Band bottom of a face-centred cubic array of antidots with space group Fm3̄m

A particle in the infinite continuum has H = −∇²/(4π²) + V. The cell is spanned by perpendicular vectors of length 1, with extra translations (0, 1/2, 1/2), (1/2, 0, 1/2) and (1/2, 1/2, 0). With centres in fractional coordinates, V = 2.5 in a ball of radius 0.28 centred at (0, 0, 1/2); and V = 0 elsewhere. Bound its least energy E₀.

Bounds are rounded outwards (lower ones down, upper ones up), and each term in a sum's upper bound is rounded up. Percentage widths come from the printed numbers.

The balls fill f = 4×(4π/3)×0.28³ ≈ 0.3678 of the cell. So ⟨V⟩ ≈ 0.9195, its variance is σ² ≈ 1.4533, and 0 ≤ E₀ ≤ 0.920. Wave vectors are listed in the reciprocal basis, so exp(2πi G·r) is periodic for integers G = (h, j, l) that are all even or all odd, and |G|² = h² + j² + l². The ground state is periodic, and every wave but the constant has kinetic energy t = |G|² ≥ 3. Temple's bound is ⟨V⟩ − σ²/(3 − ⟨V⟩) ≥ 0.220. Capping all those t at 3 lowers H to 3 + V minus 3 times the projector on the constant. So E is a lower bound if 3 + V − E is positive, with harmonic mean at least 3. At E = 0.558 that mean is 1/(0.3678/4.942 + 0.6322/2.442) ≈ 3.0002.

The Fourier coefficients are V(G) = V f F S, where F = 3(sin x − x cos x)/x³ at x = 2π|G| × radius, and S is the mean of exp(−2πi G·r) over the centres. Let w sum |V(G)|² over a set of equivalent G, so that by Parseval the w total σ². Off the constant, H ≥ t, so by the Schur complement any E below 3 with Σ w/(t − E) ≤ ⟨V⟩ − E is a lower bound. Try E = 0.525, with F and w calculated from unrounded values:

G | count | t | x | F | S | w | w/(t − 0.525) ≤
(1, 1, 1) | 8 | 3 | 3.05 | 0.332 | −1 | 0.74399 | 0.3007
(2, 0, 0) | 6 | 4 | 3.52 | 0.200 | 1 | 0.20282 | 0.0584
(2, 2, 0) | 12 | 8 | 4.98 | −0.055 | 1 | 0.03078 | 0.0042
(3, 1, 1) | 24 | 11 | 5.83 | −0.086 | −1 | 0.14993 | 0.0144
(2, 2, 2) | 8 | 12 | 6.09 | −0.082 | 1 | 0.04529 | 0.0040
(4, 0, 0) | 6 | 16 | 7.04 | −0.038 | 1 | 0.007429 | 0.0005
(3, 3, 1) | 24 | 19 | 7.67 | −0.003 | −1 | 0.000167 | 0.0001
(4, 2, 0) | 24 | 20 | 7.87 | 0.007 | 1 | 0.000946 | 0.0001

The remaining 0.272, or 19% of σ², has t ≥ 24 and adds at most 0.0116. The total, 0.3940, is under ⟨V⟩ − E ≥ 0.3945, so E₀ ≥ 0.525, which is worse than 0.558.

Now keep all waves below t = Λ, and write [g] for a function's matrix in them. Schur's bound subtracts ([V²] − [V]²)/(Λ − E) from [V]. Capping the kinetic energy at Λ replaces [V] by [1/(Λ + V − E)]⁻¹ − Λ + E, since a positive g is at least [1/g]⁻¹. Either way, E is a lower bound if t plus that matrix has no eigenvalue below E.

waves | Λ | Ritz (upper) | Schur | capped | width/(⟨V⟩ − E₀) | time
1 | 3 | 0.92 | 0.36 | 0.55 | 145% | 4 ms
15 | 8 | 0.693 | 0.616 | 0.633 | 23% | 5 ms
59 | 16 | 0.668 | 0.650 | 0.652 | 6.3% | 10 ms
169 | 32 | 0.6649 | 0.6588 | 0.6591 | 2.3% | 53 ms
411 | 56 | 0.6640 | 0.6612 | 0.6613 | 1.1% | 0.3 s
965 | 99 | 0.6635 | 0.6622 | 0.6623 | 0.47% | 2.8 s

So 0.6623 ≤ E₀ ≤ 0.6635. The table's percentages take ⟨V⟩ − E₀ as 0.256. From 169 waves on, the width falls about as Λ^−1.4. The Ritz state has kinetic energy 0.19, and 19% of its weight in the balls, which fill 37%.

Second-order perturbation theory has Σw/t ≈ 0.24800 + 0.05071 + 0.00385 + 0.01363 + 0.00377 + 0.00046 + 0.00001 + 0.00005, plus at most 0.0114. Its energy, in [0.587, 0.600], is provably too low.

At other strengths:

V scaled by | ⟨V⟩ | capped, one wave | E₀ from 411 waves
−1 | −0.920 | −1.430 | [−1.2870, −1.2842]
0.25 | 0.230 | 0.201 | [0.2105, 0.2108]
1 | 0.920 | 0.558 | [0.6613, 0.6640]
4 | 3.678 | 0.912 | [1.399, 1.423]